Closed-walk bounds for the Γ-matrix Kitaev model on a five-coordinated tetragonal net, K = (3, 2, 2)

Spins 3/2, each with five anticommuting Hermitian matrices Γ that square to 1, sit on an infinite five-coordinated tetragonal net. Its 3D cell has four sites (A1 to A4), and A4(1,0,0) is A4 shifted by (1,0,0) cells. Each cell's ten bonds form three symmetry classes:
class 1, K₁ = 3: A1–A2, A3–A4(1,0,0) (making dimers)
class 2, K₂ = 2: A1–A2(1,−1,0), A1–A2(1,0,1), A3–A4, A3–A4(0,1,−1) (making chains)
class 3, K₃ = 2: A1–A3, A1–A3(0,0,1), A2–A4, A2–A4(0,1,0) (making chains)
A site uses a different Γ for each of its bonds in H = Σ K ΓᵢΓⱼ. Bound the ground-state energy per site, e, without assuming a flux sector.

Bounds are rounded outwards (lower ones down, upper ones up), and any percentage after “over” down. Gaps come from the printed bounds.

Kitaev's mapping turns H into free Majorana fermions with conserved bond signs uᵢⱼ = −uⱼᵢ = ±1. For the best signs, e = −⟨|ε|⟩/2, averaged over the eigenvalues ε of Mᵢⱼ = iKuᵢⱼ. Row sums show |ε| ≤ 11. The moments μₙ = ⟨εⁿ⟩ count closed walks, and odd loops cancel against their reverses. Let w₁, w₂, w₃, w₄ be the mean product of iu around these loops, from −1 (π flux) to 1:
w₁: A1–A2–A4–A3, four squares a cell
w₂: A1–A2–A4–A3–A4(1,0,0)–A2(1,−1,0), four hexagons a cell
w₃: A3–A4(1,0,0)–A3(1,0,0)–A4(1,1,−1)–A3(0,1,−1)–A4(0,1,−1), two hexagons a cell
w₄: A1–A3–A4–A2–A4(0,1,0)–A3(0,0,1), two hexagons a cell
With ΣK² = 25 at A1,
  μ₂ = 25
  μ₄ = 1105 + 192w₁
  μ₆ = 58345 + 22752w₁ + 1728w₂ + 864w₃ + 384w₄
  μ₈ = 3376033 + 2086656w₁ + 276480w₂ + 133632w₃ + 69120w₄ + 363008v
where −1 ≤ v ≤ 1 averages the 166 further loops a cell that 8 steps can trace.

Cauchy–Schwarz gives e ≥ −√μ₂/2 ≥ −2.5000. An even polynomial that touches t = |ε| from above at 3 and 7 uses more:
  53361 + 9223t² − 137t⁴ + t⁶ − 42000t = (t − 3)²(t − 7)²(121 + 20t + t²) ≥ 0.
Averaging gives 42000⟨|ε|⟩ ≤ 190896 − 3552w₁ + 1728w₂ + 864w₃ + 384w₄, which is at most 197424, at w₁ = −1, w₂ = 1, w₃ = 1 and w₄ = 1. So e ≥ −4113/1750 > −2.3503.

For a trial sector, take u = 1 along each bond as listed, but −1 on A1–A2, A1–A2(1,−1,0), A1(0,0,1)–A2(0,0,1), A3(0,0,1)–A4(1,0,1) and A1(0,0,1)–A2(1,0,2), repeated by (1,0,0), (1,−1,1) and (0,1,1). Then w₁ = −1, w₂ = 1, w₃ = 1 and w₄ = 1, and this sector has μ₄ = 913 and μ₆ = 38569. Hölder's inequality gives e ≤ −√(μ₂³/μ₄)/2 ≤ −2.0684, and polynomials under |ε| of degree 8 and 32 give −2.2343 and −2.3078. An uncertified band sum is −2.3117.

Any even polynomial above |ε| on [0, 11] bounds e from below once every loop is given its worst flux. A linear program picks one of each degree, and Sturm's theorem checks it. An entry keeps the bound of an earlier polynomial, of the same or a lower degree, where that is higher. The last two columns describe the uncertified optimum, and like the gap they use the loop relations.
degree | loop types | e ≥ | with loop relations | relative gap to −2.3078 | touches at t | w₁, w₂, w₃, w₄
2 | 0 | −2.5000 | −2.5000 | 8.3% | 5.0 | –
4 | 1 | −2.4409 | −2.4409 | 5.8% | 4.7, 11.0 | −1
6 | 4 | −2.3473 | −2.3473 | 1.7% | 3.2, 6.7 | −1, 1, 1, 1
8 | 30 | −2.3473 | −2.3413 | 1.5% | 3.1, 6.5, 11.0 | −1, 1, 1, 1
10 | 194 | −2.3473 | −2.3271 | 0.84% | 2.6, 5.7, 7.5 | −0.98, 1, 1, 1
The 5308 loop relations at degree 10 are among the linear inequalities that follow when two loops' signs fix that of a third.

The best lower bound is the table's entry for degree 10 with loop relations, from a separate polynomial that isn't printed. So −2.3271 ≤ e ≤ −2.3078. At degree 10 with the loop relations, w₁ ≥ −0.6 would force e ≥ −2.3072, so over 80% of those squares have π flux; and w₂ ≤ 0.39 would force e ≥ −2.3076, so over 69% of those hexagons have zero flux; and w₃ ≤ −0.27 would force e ≥ −2.3076, so over 36% of those hexagons have zero flux. The 0.0193 between the bounds is too wide for this energy argument to fix the sign of w₃. Only w₁, w₂ and w₃ were tested in this way.